Kerr modes with pair creation on two triangles that share a side

The a are boson annihilation operators, with no limit on the numbers n = a†a. Enclose the lowest eigenvalue E₀ of
  (a) H = −8a₁†a₁ − 8a₂†a₂ − 8a₃†a₃ − 8a₄†a₄ + a₁†²a₁² + a₂†²a₂² + a₃†²a₃² + 3a₄†²a₄² − (3a₁ + 4a₂ + 4a₃ + 4a₄ + a₁a₂ + a₁a₃ + a₂a₃ + 6a₂a₄ + 6a₃a₄ + h.c.)
  (b) H = 6a₁†a₁ + 3a₁†²a₁² + a₂†²a₂² + a₃†²a₃² + 2a₄†²a₄² − (6a₁ + 6a₂ + 6a₃ + 6a₄ + 6a₁a₂ + 6a₁a₃ + 2a₂a₃ + 6a₂a₄ + 6a₃a₄ + h.c.)
  (c) H = a₄†a₄ + a₁†²a₁² + 3a₂†²a₂² + 3a₃†²a₃² + a₄†²a₄² − (4a₁ + 12a₂ + 12a₃ + 4a₄ + 3a₁a₂ + 3a₁a₃ + 3a₂a₃ + 6a₂a₄ + 6a₃a₄ + h.c.)
  (d) H = −4a₁†a₁ − 4a₂†a₂ − 4a₃†a₃ − 4a₄†a₄ + a₁†²a₁² + 3a₂†²a₂² + 3a₃†²a₃² + a₄†²a₄² − (12a₁ + 12a₂ + 12a₃ + 12a₄ + a₁a₂ + a₁a₃ + 6a₂a₃ + a₂a₄ + a₃a₄ + h.c.)

Bounds are rounded outwards (lower ones down, upper ones up). Percentages come from the rounded numbers as printed.

(a) With |A|² = A†A, put each term that changes the n's into a square:
  |a₁ − a₂†|² = 1 + a₁†a₁ + a₂†a₂ − (a₁a₂ + h.c.)
  |a₁ − a₃†|² = 1 + a₁†a₁ + a₃†a₃ − (a₁a₃ + h.c.)
  |a₂ − a₃†|² = 1 + a₂†a₂ + a₃†a₃ − (a₂a₃ + h.c.)
  (3/10)|4a₂ − 5a₄†|² = 15/2 + (24/5)a₂†a₂ + (15/2)a₄†a₄ − (6a₂a₄ + h.c.)
  (3/10)|4a₃ − 5a₄†|² = 15/2 + (24/5)a₃†a₃ + (15/2)a₄†a₄ − (6a₃a₄ + h.c.)
  (3/2)|−2 + a₁|² = 6 + (3/2)a₁†a₁ − (3a₁ + h.c.)
  (4/3)|−3 + a₂|² = 12 + (4/3)a₂†a₂ − (4a₂ + h.c.)
  (4/3)|−3 + a₃|² = 12 + (4/3)a₃†a₃ − (4a₃ + h.c.)
  2|−2 + a₄|² = 8 + 2a₄†a₄ − (4a₄ + h.c.)
Since a†²a² = n(n − 1), what is left is −56 and a function of each whole number n:
  n₁(n₁ − 1) − (23/2)n₁ ≥ −39, at n₁ = 6
  n₂(n₂ − 1) − (242/15)n₂ ≥ −366/5, at n₂ = 9
  n₃(n₃ − 1) − (242/15)n₃ ≥ −366/5, at n₃ = 9
  3n₄(n₄ − 1) − 25n₄ ≥ −65, at n₄ = 5
The squares are nonnegative, so adding all this gives E₀ ≥ −1532/5 = −306.4.

For an upper bound, take coherent states with α = (2.4, 2.8, 2.8, 2), which replace each a and a† by its α. Then ⟨H⟩ = −8·5.76 − 8·7.84 − 8·7.84 − 8·4 + 33.1776 + 61.4656 + 61.4656 + 3·16 − 6·2.4 − 8·2.8 − 8·2.8 − 8·2 − 2·6.72 − 2·6.72 − 2·7.84 − 12·5.6 − 12·5.6 = −251.5712.

Hence −306.4 ≤ E₀ ≤ −251.5712, a gap of 22% of the trial energy's depth below the vacuum (at 0).

(b) Take
  |3a₁ − 2a₂†|² = 4 + 9a₁†a₁ + 4a₂†a₂ − (6a₁a₂ + h.c.)
  |3a₁ − 2a₃†|² = 4 + 9a₁†a₁ + 4a₃†a₃ − (6a₁a₃ + h.c.)
  2|a₂ − a₃†|² = 2 + 2a₂†a₂ + 2a₃†a₃ − (2a₂a₃ + h.c.)
  6|a₂ − a₄†|² = 6 + 6a₂†a₂ + 6a₄†a₄ − (6a₂a₄ + h.c.)
  6|a₃ − a₄†|² = 6 + 6a₃†a₃ + 6a₄†a₄ − (6a₃a₄ + h.c.)
  3|−2 + a₁|² = 12 + 3a₁†a₁ − (6a₁ + h.c.)
  2|−3 + a₂|² = 18 + 2a₂†a₂ − (6a₂ + h.c.)
  2|−3 + a₃|² = 18 + 2a₃†a₃ − (6a₃ + h.c.)
  3|−2 + a₄|² = 12 + 3a₄†a₄ − (6a₄ + h.c.)
What is left is −82 and
  3n₁(n₁ − 1) − 15n₁ ≥ −27, at n₁ = 3
  n₂(n₂ − 1) − 14n₂ ≥ −56, at n₂ = 7
  n₃(n₃ − 1) − 14n₃ ≥ −56, at n₃ = 7
  2n₄(n₄ − 1) − 15n₄ ≥ −36, at n₄ = 4
So E₀ ≥ −257.

For an upper bound, take coherent states with α = (1.5, 2.5, 2.5, 2). Then ⟨H⟩ = 6·2.25 + 3·5.0625 + 39.0625 + 39.0625 + 2·16 − 12·1.5 − 12·2.5 − 12·2.5 − 12·2 − 12·3.75 − 12·3.75 − 4·6.25 − 12·5 − 12·5 = −198.1875.

Hence −257 ≤ E₀ ≤ −198.1875, a gap of 30% of the trial energy's depth below the vacuum (at 0).

(c) Take
  3|a₁ − a₂†|² = 3 + 3a₁†a₁ + 3a₂†a₂ − (3a₁a₂ + h.c.)
  3|a₁ − a₃†|² = 3 + 3a₁†a₁ + 3a₃†a₃ − (3a₁a₃ + h.c.)
  3|a₂ − a₃†|² = 3 + 3a₂†a₂ + 3a₃†a₃ − (3a₂a₃ + h.c.)
  (1/2)|4a₂ − 3a₄†|² = 9/2 + 8a₂†a₂ + (9/2)a₄†a₄ − (6a₂a₄ + h.c.)
  (1/2)|4a₃ − 3a₄†|² = 9/2 + 8a₃†a₃ + (9/2)a₄†a₄ − (6a₃a₄ + h.c.)
  2|−2 + a₁|² = 8 + 2a₁†a₁ − (4a₁ + h.c.)
  6|−2 + a₂|² = 24 + 6a₂†a₂ − (12a₂ + h.c.)
  6|−2 + a₃|² = 24 + 6a₃†a₃ − (12a₃ + h.c.)
  2|−2 + a₄|² = 8 + 2a₄†a₄ − (4a₄ + h.c.)
What is left is −82 and
  n₁(n₁ − 1) − 8n₁ ≥ −20, at n₁ = 4
  3n₂(n₂ − 1) − 20n₂ ≥ −44, at n₂ = 4
  3n₃(n₃ − 1) − 20n₃ ≥ −44, at n₃ = 4
  n₄(n₄ − 1) − 10n₄ ≥ −30, at n₄ = 5
So E₀ ≥ −220.

For an upper bound, take coherent states with α = (2, 1.8, 1.8, 2.2). Then ⟨H⟩ = 4.84 + 16 + 3·10.4976 + 3·10.4976 + 23.4256 − 8·2 − 24·1.8 − 24·1.8 − 8·2.2 − 6·3.6 − 6·3.6 − 6·3.24 − 12·3.96 − 12·3.96 = −170.4288.

Hence −220 ≤ E₀ ≤ −170.4288, a gap of 29% of the trial energy's depth below the vacuum (at 0).

(d) Take
  |a₁ − a₂†|² = 1 + a₁†a₁ + a₂†a₂ − (a₁a₂ + h.c.)
  |a₁ − a₃†|² = 1 + a₁†a₁ + a₃†a₃ − (a₁a₃ + h.c.)
  6|a₂ − a₃†|² = 6 + 6a₂†a₂ + 6a₃†a₃ − (6a₂a₃ + h.c.)
  (1/6)|3a₂ − 2a₄†|² = 2/3 + (3/2)a₂†a₂ + (2/3)a₄†a₄ − (a₂a₄ + h.c.)
  (1/6)|3a₃ − 2a₄†|² = 2/3 + (3/2)a₃†a₃ + (2/3)a₄†a₄ − (a₃a₄ + h.c.)
  (6/5)|−5 + 2a₁|² = 30 + (24/5)a₁†a₁ − (12a₁ + h.c.)
  6|−2 + a₂|² = 24 + 6a₂†a₂ − (12a₂ + h.c.)
  6|−2 + a₃|² = 24 + 6a₃†a₃ − (12a₃ + h.c.)
  (6/5)|−5 + 2a₄|² = 30 + (24/5)a₄†a₄ − (12a₄ + h.c.)
What is left is −352/3 and
  n₁(n₁ − 1) − (54/5)n₁ ≥ −174/5, at n₁ = 6
  3n₂(n₂ − 1) − (37/2)n₂ ≥ −38, at n₂ = 4
  3n₃(n₃ − 1) − (37/2)n₃ ≥ −38, at n₃ = 4
  n₄(n₄ − 1) − (152/15)n₄ ≥ −154/5, at n₄ = 6
So E₀ ≥ −3884/15 ≥ −258.9334.

For an upper bound, take coherent states with α = (2.4, 1.8, 1.8, 2.4). Then ⟨H⟩ = −4·5.76 − 4·3.24 − 4·3.24 − 4·5.76 + 33.1776 + 3·10.4976 + 3·10.4976 + 33.1776 − 24·2.4 − 24·1.8 − 24·1.8 − 24·2.4 − 2·4.32 − 2·4.32 − 12·3.24 − 2·4.32 − 2·4.32 = −217.6992.

Hence −258.9334 ≤ E₀ ≤ −217.6992, a gap of 19% of the trial energy's depth below the vacuum (at 0).